A particle in a floor plan of twelve rectangles

· · A · · ·
· B C · · ·
· D E F G H
I J K L · ·

The columns are 2, 2, 4, 2, 2 and 2 wide, and the rows, from the top, 3, 2, 1 and 2 high. Bound the lowest eigenvalue λ of the continuum −∇² in the lettered region, with ψ = 0 on its walls. Then bound the probabilities of some well-occupied rectangles.

Bounds, including those on probabilities, are rounded outwards (lower ones down, upper ones up). Gaps and the probabilities' ranges come from the printed bounds.

Enlarging the region lowers λ, so the enclosing 14×8 box gives λ ≥ π²(1/196 + 1/64) ≥ 0.2045. Rounding it into a disc of the same area 56 also lowers it (Faber–Krahn), so λ ≥ 2.4048²π/56 ≥ 0.3244. Along a wall-to-wall chord of length ℓ, the kinetic energy is at least π²/ℓ² per unit probability. Summed over the axis-parallel chords through a point, 1/ℓ² is 1/144 + 1/64 = 13/576 in E; 1/100 + 1/64 = 41/1600 in K; 1/64 + 1/36 = 25/576 in C; 1/144 + 1/25 = 169/3600 in D; 1/100 + 1/25 = 1/20 in J; 1/36 + 1/25 = 61/900 in B; and no less in A, F, G, H, I and L. So λ ≥ 13π²/576 ≥ 0.2227.

The inscribed 6×5 rectangle BCDEJK gives λ ≤ 61π²/900 ≤ 0.6690. A better trial state mixes the normalized ground states of three rectangles, each extended by zero: u₁ on BCDEJK (6×5, level 0.6690), u₂ on ACEK (4×8, level 0.7711) and u₃ on DEFJKL (8×3, level 1.251). Where they overlap, (∫uᵢuⱼ, ∫∇uᵢ·∇uⱼ) is (0.618, 0.265) for u₁u₂; (0.652, 0.359) for u₁u₃; (0.355, 0.110) for u₂u₃. These are rounded to the safe side, and ψ = 10u₁ + 7u₂ + u₃ has ∫ψ² ≥ 254.53 and ∫|∇ψ|² ≤ 151.7549, so λ ≤ 0.5963.

Hersch's method gives each shared edge its own number p, and adds p∫ψ² over that edge to the energy on one side and −p∫ψ² on the other, which changes nothing in total. Each rectangle then separates into intervals with these Robin coefficients at their ends (∞ at walls), and λ is at least the lowest rectangle's level. The table gives each interval's two coefficients and its ground state, with rounded constants and coordinates measured within the rectangle, and adds up the exact levels, each rounded down.

rectangle | x ends: ground state | y ends: ground state | level ≥
A | (∞, ∞): sin(πx/4) | (−0.45, ∞): sinh(0.354(3−y)) | 0.616 − 0.126 = 0.490
B | (∞, −0.58): sinh(0.352x) | (0, ∞): cos(πy/4) | −0.124 + 0.616 = 0.492
C | (0.58, ∞): sin(0.587(4−x)) | (−0.04, 0.45): cos(0.382y + 0.10) | 0.345 + 0.145 = 0.490
D | (∞, −0.29): sin(0.538x) | (0.21, 0): cos(0.443(1−y)) | 0.289 + 0.196 = 0.485
E | (0.29, 1.29): sin(0.451(4−x) + 0.34) | (0.26, 0.04): cos(0.531y − 0.46) | 0.203 + 0.281 = 0.484
F | (−1.29, 3.06): sinh(1.28(2−x) + 0.45) | (−0.16, ∞): sin(1.46(1−y)) | −1.649 + 2.136 = 0.487
G | (−3.06, 3.06): exp(−3.06x) | (∞, ∞): sin(πy) | −9.364 + 9.869 = 0.505
H | (−3.06, ∞): sinh(3.06(2−x)) | (∞, ∞): sin(πy) | −9.364 + 9.869 = 0.505
I | (∞, −1.41): sinh(1.40x) | (∞, ∞): sin(πy/2) | −1.959 + 2.467 = 0.508
J | (1.41, −0.27): sin(0.326x + 0.23) | (∞, −0.21): sin(0.623y) | 0.106 + 0.387 = 0.493
K | (0.27, 0.67): sin(0.404(4−x) + 0.54) | (∞, −0.26): sin(0.572y) | 0.163 + 0.327 = 0.490
L | (−0.67, ∞): sinh(0.523(2−x)) | (∞, 0.16): sin(0.876y) | −0.274 + 0.766 = 0.492

Hence λ ≥ 0.484, set by E. Subdividing tightens this. Each row below uses the optimal p on its grid for the lower bound, and Rayleigh–Ritz with piecewise biquadratic functions for the upper one. Graded parts grow as 1:3:5:… from both ends.

parts per side | numbers p | functions | lower | upper | gap/upper | time
1 | 14 | 29 | 0.489 | 0.531 | 7.9% | 8 ms
2 equal | 76 | 153 | 0.500 | 0.524 | 4.6% | 20 ms
4 equal | 344 | 689 | 0.509 | 0.521 | 2.3% | 50 ms
8 equal | 1456 | 2913 | 0.5146 | 0.5199 | 1.0% | 0.2 s
8 graded | 1456 | 2913 | 0.5168 | 0.5194 | 0.50% | 0.2 s
16 graded | 5984 | 11969 | 0.51851 | 0.51923 | 0.14% | 0.7 s

The certificate's 0.484 closes 82% of the gap between Faber–Krahn's 0.3244 and the upper bound 0.51923.

Add a potential ±v where the ground state has probability P. As a trial state it gives λ(±v) ≤ λ ± vP, so with λ ≤ 0.51923, Hersch's lower bounds on λ(+v) and λ(−v) confine P.

place | v | λ(+v) ≥ | λ(−v) ≥ | proved range of P | best trial state
C | 0.1 | 0.55337 | 0.47951 | 34.1% to 39.8% | 36.9%
E | 0.1 | 0.54195 | 0.49279 | 22.7% to 26.5% | 24.6%
K | 0.1 | 0.53442 | 0.49955 | 15.1% to 19.7% | 17.4%
A | 0.1 | 0.52519 | 0.50910 | 5.9% to 10.2% | 7.9%